Is there a gap in a dipole-conserving chain of thin-torus type?

Each site of an infinite chain has the states |0⟩, |1⟩, and H = Σhᵢ, where hᵢ acts on 4 consecutive sites as P₁ + P₂, with orthogonal projectors on
P₁: |0110⟩ − |1001⟩
P₂: the span of |0111⟩, |1110⟩, |1111⟩
Bound Δ, the infimum of the positive spectrum over all finite defects and domain walls between zero-energy states.

Lower bounds on the levels εₘ are rounded down.

The moves conserve the count N(1). Up to period 3, the repeating patterns on which no term acts are 0 and 01.

On 5 sites, h₁+h₂ splits the strings on which it acts into connected classes:
00110 01001 (and 3 more with this spectrum): [[1,−1], [−1,1]]/2, eigenvalues 0, 1
00111 (and 3 more with this spectrum): 1
01110 (and 3 more with this spectrum): 2

On 7 sites, h₁+h₂+h₃+h₄ has these classes:
0000110 0001001 (and 5 more with this spectrum): [[1,−1], [−1,1]]/2, eigenvalues 0, 1
0000111 (and 7 more with this spectrum): 1
0001110 (and 16 more with this spectrum): 2
0010110 0011001 0100101 (and 8 more with this spectrum): [[1,−1,0], [−1,2,−1], [0,−1,1]]/2, eigenvalues 0, 1/2, 3/2
0011011 0100111 (and 3 more with this spectrum): [[1,−1], [−1,3]]/2, characteristic polynomial 2x² − 4x + 1, eigenvalues (2 − √2)/2, (2 + √2)/2
0011110 (and 7 more with this spectrum): 3
0110110 0111001 1001110: [[2,−1,−1], [−1,5,0], [−1,0,5]]/2, characteristic polynomial (2x − 5)(2x² − 7x + 4), eigenvalues (7 − √17)/4, 5/2, (7 + √17)/4
0110111 1001111 (and 1 more with this spectrum): [[3,−1], [−1,5]]/2, characteristic polynomial 2x² − 8x + 7, eigenvalues (4 − √2)/2, (4 + √2)/2
0111110 (and 3 more with this spectrum): 4

Lower bounds. Let εₘ be the least nonzero level of m consecutive terms with open ends. Terms more than 3 apart commute, so their products are ≥ 0, and ‖h‖ ≤ 1. Squaring the block and adding its translates, as Knabe did, then gives Δ ≥ (mεₘ − 3²)/(m − 3), which no length below makes positive. A semidefinite program also looks for a γ for which H² − γH splits into positive m-term pieces and positive distant products, so Δ ≥ γ.
m | largest matrix | εₘ ≥ | in the class of | unknowns in the program | γ | seconds
4 | 3 | 0.2928 | 0011011 | 36 | none | 0.05
5 | 6 | 0.1339 | 01101011 | 94 | none | 0.1
6 | 6 | 0.1339 | 001101011 | 239 | none | 0.2
7 | 10 | 0.0761 | 0110101011 | – | not run | 0.2
8 | 10 | 0.0761 | 00110101011 | – | not run | 0.3
9 | 20 | 0.0489 | 011010101011 | – | not run | 0.5

Upper bounds. H maps a finite defect in such patterns only to other shapes and positions of it, and any positive level among these is at least Δ (z is the Bloch phase per step, tried at ±1). A search of dozens of defects for low levels gave these examples:
- …000 111 000… cannot move. On it H = 2.
- …000 11 000… and …000 1001 000… form a closed class, which stays in place. On it 2H = [[1,−1], [−1,1]]. Here there is 1 zero mode, and the next level is 1.
- …0101 10 0101… only hops, in steps of 2. On it 2H = 2 − z − z⁻¹. Its rank is 0 at z = 1 but 1 at z = −1. So a band rises continuously from zero, as about 2.0 times the squared change in wave number.

Hence Δ = 0, and no block of any length could give a positive bound.